Bounding H² instead of H: the Majorana–Hubbard model on a graph of six sites and six bonds

The γᵢ are Hermitian, with γᵢγⱼ + γⱼγᵢ = 2δᵢⱼ, and act on 8 states, of both fermion parities. A string is a Hermitian product such as iγ₁γ₂, and squares to 1. Enclose the lowest eigenvalue E₀ of
  (a) H = −iγ₁γ₂ − iγ₂γ₃ − iγ₂γ₄ − iγ₃γ₅ − iγ₄γ₅ − iγ₅γ₆ + γ₂γ₃γ₄γ₅
  (b) H = 2iγ₁γ₂ + 2iγ₂γ₃ + 2iγ₂γ₄ + 2iγ₃γ₅ + 2iγ₄γ₅ + 2iγ₅γ₆ + 3γ₂γ₃γ₄γ₅

Bounds are rounded outwards (lower ones down, upper ones up). Percentages come from the rounded numbers as printed.

(a) A sum Σ aP of mutually anticommuting strings squares to Σ a², so it is at least −√(Σ a²). Splitting the terms into such groups,
  −iγ₁γ₂ − iγ₂γ₃ − iγ₂γ₄ ≥ −√(1 + 1 + 1) = −√3
  −iγ₃γ₅ − iγ₄γ₅ − iγ₅γ₆ ≥ −√(1 + 1 + 1) = −√3
  γ₂γ₃γ₄γ₅ ≥ −1
and E₀ ≥ −1 − 2√3 ≥ −4.4642.

In H², only commuting pairs leave cross terms:
  2(−iγ₁γ₂)(−iγ₃γ₅) = −2γ₁γ₂γ₃γ₅
  2(−iγ₁γ₂)(−iγ₄γ₅) = −2γ₁γ₂γ₄γ₅
  2(−iγ₁γ₂)(−iγ₅γ₆) = −2γ₁γ₂γ₅γ₆
  2(−iγ₂γ₃)(−iγ₄γ₅) = −2γ₂γ₃γ₄γ₅
  2(−iγ₂γ₃)(−iγ₅γ₆) = −2γ₂γ₃γ₅γ₆
  2(−iγ₂γ₃)(γ₂γ₃γ₄γ₅) = 2iγ₄γ₅
  2(−iγ₂γ₄)(−iγ₃γ₅) = 2γ₂γ₃γ₄γ₅
  2(−iγ₂γ₄)(−iγ₅γ₆) = −2γ₂γ₄γ₅γ₆
  2(−iγ₂γ₄)(γ₂γ₃γ₄γ₅) = −2iγ₃γ₅
  2(−iγ₃γ₅)(γ₂γ₃γ₄γ₅) = −2iγ₂γ₄
  2(−iγ₄γ₅)(γ₂γ₃γ₄γ₅) = 2iγ₂γ₃
So H² = 7 − 2γ₁γ₂γ₃γ₅ − 2γ₁γ₂γ₄γ₅ − 2γ₁γ₂γ₅γ₆ − 2γ₂γ₃γ₅γ₆ + 2iγ₄γ₅ − 2γ₂γ₄γ₅γ₆ − 2iγ₃γ₅ − 2iγ₂γ₄ + 2iγ₂γ₃. Shifting H cancels iγ₃γ₅ and iγ₂γ₄: (H − 1)² = 8 − 2γ₁γ₂γ₃γ₅ − 2γ₁γ₂γ₄γ₅ − 2γ₁γ₂γ₅γ₆ + 2iγ₁γ₂ − 2γ₂γ₃γ₄γ₅ − 2γ₂γ₃γ₅γ₆ + 4iγ₄γ₅ + 4iγ₂γ₃ − 2γ₂γ₄γ₅γ₆ + 2iγ₅γ₆.

Grouping again,
  2iγ₁γ₂ + 4iγ₂γ₃ − 2γ₂γ₄γ₅γ₆ ≤ √(4 + 16 + 4) = 2√6
  −2γ₁γ₂γ₃γ₅ + 4iγ₄γ₅ − 2γ₁γ₂γ₅γ₆ − 2γ₂γ₃γ₅γ₆ ≤ √(4 + 16 + 4 + 4) = 2√7
  −2γ₁γ₂γ₄γ₅ − 2γ₂γ₃γ₄γ₅ + 2iγ₅γ₆ ≤ √(4 + 4 + 4) = 2√3
Thus (H − 1)² ≤ 8 + 2√3 + 2√6 + 2√7 and E₀ ≥ −3.6535.

For an upper bound, start from the uniform mixture with iγ₁γ₂ = iγ₄γ₅ = 1. With c = cos θ and s = sin θ, U = exp(iθG/2) has U†PU = cP + i·sPG if P anticommutes with G. Apply U in turn for
  G = iγ₁γ₃, c₁ = 3/5, s₁ = −4/5
  G = iγ₄γ₆, c₂ = 15/17, s₂ = −8/17
  G = iγ₁γ₄, c₃ = 24/25, s₃ = −7/25
Only products of the fixed strings have nonzero means in the starting state, so ⟨iγ₁γ₂⟩ = c₁c₃ = 72/125, ⟨iγ₂γ₃⟩ = −s₁ = 4/5, ⟨iγ₂γ₄⟩ = −c₁s₃ = 21/125, ⟨iγ₃γ₅⟩ = 0, ⟨iγ₄γ₅⟩ = c₂c₃ = 72/85, ⟨iγ₅γ₆⟩ = −s₂ = 8/17, ⟨γ₂γ₃γ₄γ₅⟩ = s₁c₂c₃ = −288/425. This gives ⟨H⟩ = −72/125 − 4/5 − 21/125 − 72/85 − 8/17 − 288/425 = −7521/2125 ≤ −3.5392.

Hence −3.6535 ≤ E₀ ≤ −3.5392, a gap of 3.2% of the trial energy's depth below the spectrum's mean (at 0). Numerically (uncertified) E₀ ≈ −3.6056, so the upper bound has 58% of the slack.

(b) Grouping the terms,
  2iγ₁γ₂ + 2iγ₂γ₃ + 2iγ₂γ₄ ≥ −√(4 + 4 + 4) = −2√3
  2iγ₃γ₅ + 2iγ₄γ₅ ≥ −√(4 + 4) = −2√2
  3γ₂γ₃γ₄γ₅ + 2iγ₅γ₆ ≥ −√(9 + 4) = −√13
and E₀ ≥ −2√2 − 2√3 − √13 ≥ −9.8981.

The cross terms are
  2(2iγ₁γ₂)(2iγ₃γ₅) = −8γ₁γ₂γ₃γ₅
  2(2iγ₁γ₂)(2iγ₄γ₅) = −8γ₁γ₂γ₄γ₅
  2(2iγ₁γ₂)(2iγ₅γ₆) = −8γ₁γ₂γ₅γ₆
  2(2iγ₂γ₃)(2iγ₄γ₅) = −8γ₂γ₃γ₄γ₅
  2(2iγ₂γ₃)(2iγ₅γ₆) = −8γ₂γ₃γ₅γ₆
  2(2iγ₂γ₃)(3γ₂γ₃γ₄γ₅) = −12iγ₄γ₅
  2(2iγ₂γ₄)(2iγ₃γ₅) = 8γ₂γ₃γ₄γ₅
  2(2iγ₂γ₄)(2iγ₅γ₆) = −8γ₂γ₄γ₅γ₆
  2(2iγ₂γ₄)(3γ₂γ₃γ₄γ₅) = 12iγ₃γ₅
  2(2iγ₃γ₅)(3γ₂γ₃γ₄γ₅) = 12iγ₂γ₄
  2(2iγ₄γ₅)(3γ₂γ₃γ₄γ₅) = −12iγ₂γ₃
So H² = 33 − 8γ₁γ₂γ₃γ₅ − 8γ₁γ₂γ₄γ₅ − 8γ₁γ₂γ₅γ₆ − 8γ₂γ₃γ₅γ₆ − 12iγ₄γ₅ − 8γ₂γ₄γ₅γ₆ + 12iγ₃γ₅ + 12iγ₂γ₄ − 12iγ₂γ₃. Shifting H cancels iγ₃γ₅ and iγ₂γ₄: (H − 3)² = 42 − 8γ₁γ₂γ₃γ₅ − 8γ₁γ₂γ₄γ₅ − 8γ₁γ₂γ₅γ₆ − 12iγ₁γ₂ − 18γ₂γ₃γ₄γ₅ − 8γ₂γ₃γ₅γ₆ − 24iγ₄γ₅ − 24iγ₂γ₃ − 8γ₂γ₄γ₅γ₆ − 12iγ₅γ₆.

Grouping again,
  −12iγ₁γ₂ − 24iγ₂γ₃ − 8γ₂γ₄γ₅γ₆ ≤ √(144 + 576 + 64) = 28
  −8γ₁γ₂γ₃γ₅ − 24iγ₄γ₅ − 8γ₁γ₂γ₅γ₆ − 8γ₂γ₃γ₅γ₆ ≤ √(64 + 576 + 64 + 64) = 16√3
  −8γ₁γ₂γ₄γ₅ − 18γ₂γ₃γ₄γ₅ − 12iγ₅γ₆ ≤ √(64 + 324 + 144) = 2√133
Thus (H − 3)² ≤ 70 + 16√3 + 2√133 and E₀ ≥ −7.99.

For an upper bound, start from the uniform mixture with iγ₁γ₂ = iγ₄γ₅ = −1. Apply U in turn for
  G = iγ₁γ₃, c₁ = 3/5, s₁ = −4/5
  G = iγ₄γ₆, c₂ = 12/13, s₂ = −5/13
  G = γ₁γ₃γ₄γ₅, c₃ = 24/25, s₃ = −7/25
Then ⟨iγ₁γ₂⟩ = −c₁c₃ + s₁c₂s₃ = −24/65, ⟨iγ₂γ₃⟩ = s₁c₃ + c₁c₂s₃ = −12/13, ⟨iγ₂γ₄⟩ = ⟨iγ₃γ₅⟩ = 0, ⟨iγ₄γ₅⟩ = −c₂ = −12/13, ⟨iγ₅γ₆⟩ = s₂c₃ = −24/65, ⟨γ₂γ₃γ₄γ₅⟩ = s₁c₂c₃ + c₁s₃ = −57/65. This gives ⟨H⟩ = 2·(−24/65) + 2·(−12/13) + 2·(−12/13) + 2·(−24/65) + 3·(−57/65) = −39/5 = −7.8.

Hence −7.99 ≤ E₀ ≤ −7.8, a gap of 2.4% of the trial energy's depth below the spectrum's mean (at 0). Numerically E₀ ≈ −7.9330, so the upper bound has 70% of the slack.